Two-electron density-matrix bounds for selenoformaldehyde (H₂CSe) with C–Se at 3.5 Å, (10e, 9o)

The model geometry is planar C2v, with these bond lengths in Å: C–Se 1.74; each C–H 1.10. Angle: H1–C–H2 116°. From there C–Se is set to 3.5 Å, the pieces moving rigidly. H is the Coulomb Hamiltonian of 10 electrons in the 9 natural orbitals of a ¹A₁ CASSCF/def2-SVP solution, with 16 inner orbitals (8 a₁, 1 a₂, 3 b₁, 4 b₂) kept full. This finite model is defined by its integrals in double precision, and its lower bounds say nothing about the continuum.

Orbitals (C2v labels; main atomic weights):
1 (a₁): Se 4s
2 (a₁): σ(C–H); C 2s 49%, H 1s 43%
3 (b₂): σ(C–H); C 2p 55%, H 1s 44%
4 (a₁): σ(C–Se); Se 4p 52%, C 2p 37%
5 (b₁): π(C–Se); Se 4p 51%, C 2p 49%
6 (b₁): π*(C–Se); C 2p 51%, Se 4p 49%
7 (a₁): σ*(C–Se); Se 4p 48%, C 2p 38%
8 (a₁): σ*(C–H); H 1s 53%, C 2s 28%
9 (b₂): σ*(C–H); H 1s 55%, C 2p 43%

The determinant Φ with occupations |222220000⟩ lies at −2438.1031 hartree. E is H's lowest singlet eigenvalue, in millihartree (mEh) from there, and −E will be called the correlation energy. How closely does each positivity condition bound E, and what does it forbid?

Energy bounds are rounded outwards (lower ones down, upper ones up). The gaps and percentages that follow come from the printed numbers, and are rounded down where marked ≥.

⟨H⟩ is linear in the one- and two-electron density matrices (the moments), so its minimum under conditions that every state obeys is a lower bound, here certified in interval arithmetic. The minimizing moments are called the optimum. With annihilators a, occupations n = a†a and their total N, ⟨B†B⟩ ≥ 0 for any linear combination B of monomials aa (D), a†a† (Q) or a†a (G). For aaa (T1) or a†aa (T2), the three-electron terms cancel in ⟨B†B + BB†⟩ ≥ 0. The moments are spin-invariant, and obey the sum rules ⟨X(N − 10)⟩ = ⟨XS_z⟩ = 0 for X = 1 or a†a. So the 10 electrons form 15 singlet and 30 triplet pairs, and the 8 holes 10 and 18. The 570 distinct moments fill blocks of these sizes.
operators | A₁ | A₂ | B₁ | B₂
D, Q, spin 0 | 21 | 4 | 10 | 10
D, Q, spin 1 | 12 | 4 | 10 | 10
G, spin 0 | 33 | 8 | 20 | 20
G, spin 1 | 33 | 8 | 20 | 20
T1, spin 1/2 | 80 | 40 | 60 | 60
T1, spin 3/2 | 20 | 20 | 22 | 22
T2, spin 1/2 | 245 | 120 | 182 | 182
T2, spin 3/2 | 100 | 60 | 82 | 82

H couples Φ by V = 176 mEh to a function with occupations |222202000⟩ that lies Δ = 29 above it, so those two alone reach about Δ/2 − √(V² + Δ²/4) = −162. Full CI (1,436 ¹A₁ functions) gives a state Ψ with the leading weights |222220000⟩ 0.284, |222202000⟩ 0.234, |222111100⟩ 0.210, |222020200⟩ 0.129, |222002200⟩ 0.116, |212211010⟩ 0.0019 and occupations 2.000, 1.981, 1.974, 1.279, 1.064, 0.936, 0.722, 0.022, 0.022. With such a weight, Φ may lie well above the Hartree–Fock determinant, which would make relative gaps look smaller. Ψ proves E ≤ −351.817 and is numerically exact, so a lower bound's gap to that is its own slack. Among cheaper upper bounds, CISD (78 functions) gives −276, CISDT (298 functions) gives −280 and CISDTQ (751 functions) gives −346.5.

In the ladder, Pauli caps each spin orbital at one electron. An eigenvalue is the least value of a condition's mean square over B with coefficients of norm 1, and the last column has those below −10⁻⁵ of the next two conditions, at each optimum.
conditions | E ≥ | gap | gap over −E | seconds | eigenvalues
D | −9342 | 8990.183 | 2555% | 0.2 | Q −4.0, G −20
D+Pauli | −6529 | 6177.183 | 1756% | 0.3 | Q −1.0, G −7.1
DQ | −1334 | 982.183 | 279% | 0.3 | G −2.3, T1 −0.50
DG | −400.3 | 48.483 | 14% | 0.5 | Q −0.15, T1 −0.14
DQG | −369.42 | 17.603 | 5.0% | 0.6 | T1 −0.043, T2 −0.076
DQG+T1 | −357.12 | 5.303 | 1.5% | 1.5 | T2 −0.0046
DQG+T2 | −352.364 | 0.547 | 0.16% | 8.3 | T1 −0.00014
DQG+T1+T2 | −352.356 | 0.539 | 0.15% | 9.0 | –

D alone lets orbital 1 [Se 4s] hold 4.96 electrons, and Pauli closes 31% of the D gap.

The D+Pauli optimum violates Q, for example on orbital 1 [Se 4s]. For B = a†₁↑a†₁↓, B†B = (1−n₁↑)(1−n₁↓) = 1 − n₁↑ − n₁↓ + n₁↑n₁↓ has the rounded mean 0.000 in Ψ, but −0.991 in that optimum. In all, Q closes 84% of the D+Pauli gap. Imposing this inequality alone gives E ≥ −6030, or 9.6% of the gain from Q.

The DQ optimum violates G, for example on orbitals 5 [π(C–Se)] and 6 [π*(C–Se)]. Take B₁ = a†₆↓a₅↓ and B₂ = a†₅↑a₆↑.
rounded mean of | Ψ | DQ
B₁†B₁ = n₅↓(1−n₆↓) = n₅↓ − n₅↓n₆↓ | 0.459 | −0.283
B₂†B₂ = (1−n₅↑)n₆↑ = n₆↑ − n₅↑n₆↑ | 0.395 | −0.284
B₁†B₂ = a†₅↓a₆↓a†₅↑a₆↑ = a†₅↑a†₅↓a₆↓a₆↑ | −0.389 | −0.872
The last column's −0.284 for B₂ is already impossible, and the cross term makes it worse. For B = B₁ + B₂, ⟨B†B⟩ = −0.283 − 0.284 − 2×0.872 = −2.311, against 0.076 in Ψ. In all, G closes 98% of the DQ gap. Imposing this 2×2 block alone gives E ≥ −1329, or 0.5% of the gain from G. All of G on these 2 orbitals gives E ≥ −1328, or 0.6% of that gain.

The DG optimum violates Q, for example on orbitals 1 [Se 4s], 4 [σ(C–Se)] and 7 [σ*(C–Se)]. Take B₁ = a†₁↑a†₁↓ and B₂ = a†₄↑a†₇↓.
rounded mean of | Ψ | DG
B₁†B₁ = (1−n₁↑)(1−n₁↓) = 1 − n₁↑ − n₁↓ + n₁↑n₁↓ | 0.000 | 0.018
B₂†B₂ = (1−n₄↑)(1−n₇↓) = 1 − n₄↑ − n₇↓ + n₄↑n₇↓ | 0.037 | 0.015
B₁†B₂ = a₁↓a₁↑a†₄↑a†₇↓ = a†₄↑a†₇↓a₁↓a₁↑ | 0.000 | 0.052
In the last column the cross term's size exceeds the Cauchy–Schwarz limit √(0.018×0.015) = 0.016. For B = B₁ − B₂, ⟨B†B⟩ = 0.018 + 0.015 − 2×0.052 = −0.071, against 0.037 in Ψ. In all, Q closes 64% of the DG gap. Imposing this 2×2 block alone gives E ≥ −400.1, or 0.6% of the gain from Q. All of Q on these 3 orbitals gives E ≥ −390.7, or 31% of that gain.

The DQG optimum violates T1, for example on orbitals 4 [σ(C–Se)], 5 [π(C–Se)], 6 [π*(C–Se)] and 7 [σ*(C–Se)]. Take B₁ = a₆↑a₄↓a₄↑ and B₂ = a₇↑a₅↓a₄↑ (braces are anticommutators).
rounded mean of | Ψ | DQG
{B₁†, B₁} = n₄↑n₄↓n₆↑ + (1−n₄↑)(1−n₄↓)(1−n₆↑) = 1 − n₄↑ − n₄↓ − n₆↑ + n₄↑n₄↓ + n₄↑n₆↑ + n₄↓n₆↑ | 0.373 | 0.453
{B₂†, B₂} = n₄↑n₅↓n₇↑ + (1−n₄↑)(1−n₅↓)(1−n₇↑) | 0.144 | 0.044
{B₁†, B₂} = [n₄↑ + (1−n₄↑)]a†₄↓a†₆↑a₇↑a₅↓ = a†₄↓a†₆↑a₇↑a₅↓ | 0.228 | 0.181
In the last column the cross term's size exceeds the Cauchy–Schwarz limit √(0.453×0.044) = 0.141. For B = B₁ − 2B₂, ⟨B†B + BB†⟩ = 0.453 + 4×0.044 − 4×0.181 = −0.095, against 0.037 in Ψ. In all, T1 closes 70% of the DQG gap. Imposing this 2×2 block alone gives E ≥ −369.23, or 1.5% of the gain from T1. All of T1 on these 4 orbitals gives E ≥ −368.51, or 7.4% of that gain.

The DQG optimum violates T2, for example on orbitals 4 [σ(C–Se)], 5 [π(C–Se)], 6 [π*(C–Se)] and 7 [σ*(C–Se)]. Take B₁ = a†₆↓a₇↑a₅↑ and B₂ = a†₇↓a₇↑a₄↑.
rounded mean of | Ψ | DQG
{B₁†, B₁} = n₅↑(1−n₆↓)n₇↑ + (1−n₅↑)n₆↓(1−n₇↑) = n₆↓ − n₅↑n₆↓ + n₅↑n₇↑ − n₆↓n₇↑ | 0.374 | 0.452
{B₂†, B₂} = n₄↑n₇↑(1−n₇↓) + (1−n₄↑)(1−n₇↑)n₇↓ | 0.144 | 0.040
{B₁†, B₂} = −[n₇↑ + (1−n₇↑)]a†₅↑a†₇↓a₆↓a₄↑ = −a†₅↑a†₇↓a₆↓a₄↑ | −0.228 | −0.181
In the last column the cross term's size exceeds the Cauchy–Schwarz limit √(0.452×0.040) = 0.134. For B = B₁ + 2B₂, ⟨B†B + BB†⟩ = 0.452 + 4×0.040 − 4×0.181 = −0.112, against 0.038 in Ψ. In all, T2 closes 97% of the DQG gap. Imposing this 2×2 block alone gives E ≥ −369.25, or 1.0% of the gain from T2. All of T2 on these 4 orbitals gives E ≥ −368.46, or 5.6% of that gain.

The DQG+T1 optimum violates T2, for example on orbitals 1 [Se 4s], 2 [σ(C–H)], 5 [π(C–Se)] and 6 [π*(C–Se)]. Take B₁ = a†₁↓a₆↑a₅↑ and B₂ = a†₁↓a₂↑a₁↑.
rounded mean of | Ψ | DQG+T1
{B₁†, B₁} = (1−n₁↓)n₅↑n₆↑ + n₁↓(1−n₅↑)(1−n₆↑) = n₁↓ − n₁↓n₅↑ − n₁↓n₆↑ + n₅↑n₆↑ | 0.07293 | 0.05734
{B₂†, B₂} = n₁↑(1−n₁↓)n₂↑ + (1−n₁↑)n₁↓(1−n₂↑) | 0.00004 | 0.00005
{B₁†, B₂} = [(1−n₁↓) + n₁↓]a†₅↑a†₆↑a₂↑a₁↑ = a†₅↑a†₆↑a₂↑a₁↑ | −0.00019 | −0.00351
In the last column the cross term's size exceeds the Cauchy–Schwarz limit √(0.05734×0.00005) = 0.00169. For B = B₁ + 11B₂, ⟨B†B + BB†⟩ = 0.05734 + 121×0.00005 − 22×0.00351 = −0.01383, against 0.07359 in Ψ. In all, T2 closes 90% of the DQG+T1 gap. Imposing this 2×2 block alone gains next to nothing. All of T2 on these 4 orbitals gives E ≥ −357.10, or 0.4% of the gain from T2.

The optima's moments, here and above, are uncertified. In this selection, n with no arrow counts both spins, and S is an orbital's spin.
rounded mean of | Ψ | DQG+T1+T2 | DQG+T1 | DQG | DQ
n₁ | 2.000 | 2.000 | 1.999 | 1.999 | 1.759
n₂ | 1.981 | 1.981 | 1.978 | 1.971 | 1.445
n₃ | 1.974 | 1.973 | 1.966 | 1.966 | 1.374
n₄ | 1.279 | 1.284 | 1.307 | 1.336 | 1.065
n₅ | 1.064 | 1.077 | 1.103 | 1.102 | 1.051
n₆ | 0.936 | 0.922 | 0.899 | 0.889 | 1.050
n₇ | 0.722 | 0.718 | 0.702 | 0.679 | 1.041
n₈ | 0.022 | 0.023 | 0.024 | 0.030 | 0.599
n₉ | 0.022 | 0.022 | 0.022 | 0.029 | 0.616
a†₆↑a†₆↓a₅↓a₅↑ | −0.389 | −0.390 | −0.403 | −0.448 | −0.872
a†₇↑a†₇↓a₄↓a₄↑ | −0.365 | −0.366 | −0.379 | −0.429 | −0.121
a†₉↑a†₉↓a₃↓a₃↑ | −0.067 | −0.068 | −0.073 | −0.072 | −0.111
S₄·S₅ | −0.112 | −0.115 | −0.105 | −0.058 | 0.025
S₄·S₆ | −0.102 | −0.094 | −0.061 | −0.016 | −0.001

So −352.356 ≤ E ≤ −351.817. CISD provably holds at least 276/369.42 ≥ 74.7% of the correlation energy by DQG, and 276/352.356 ≥ 78.3% by DQG+T1+T2.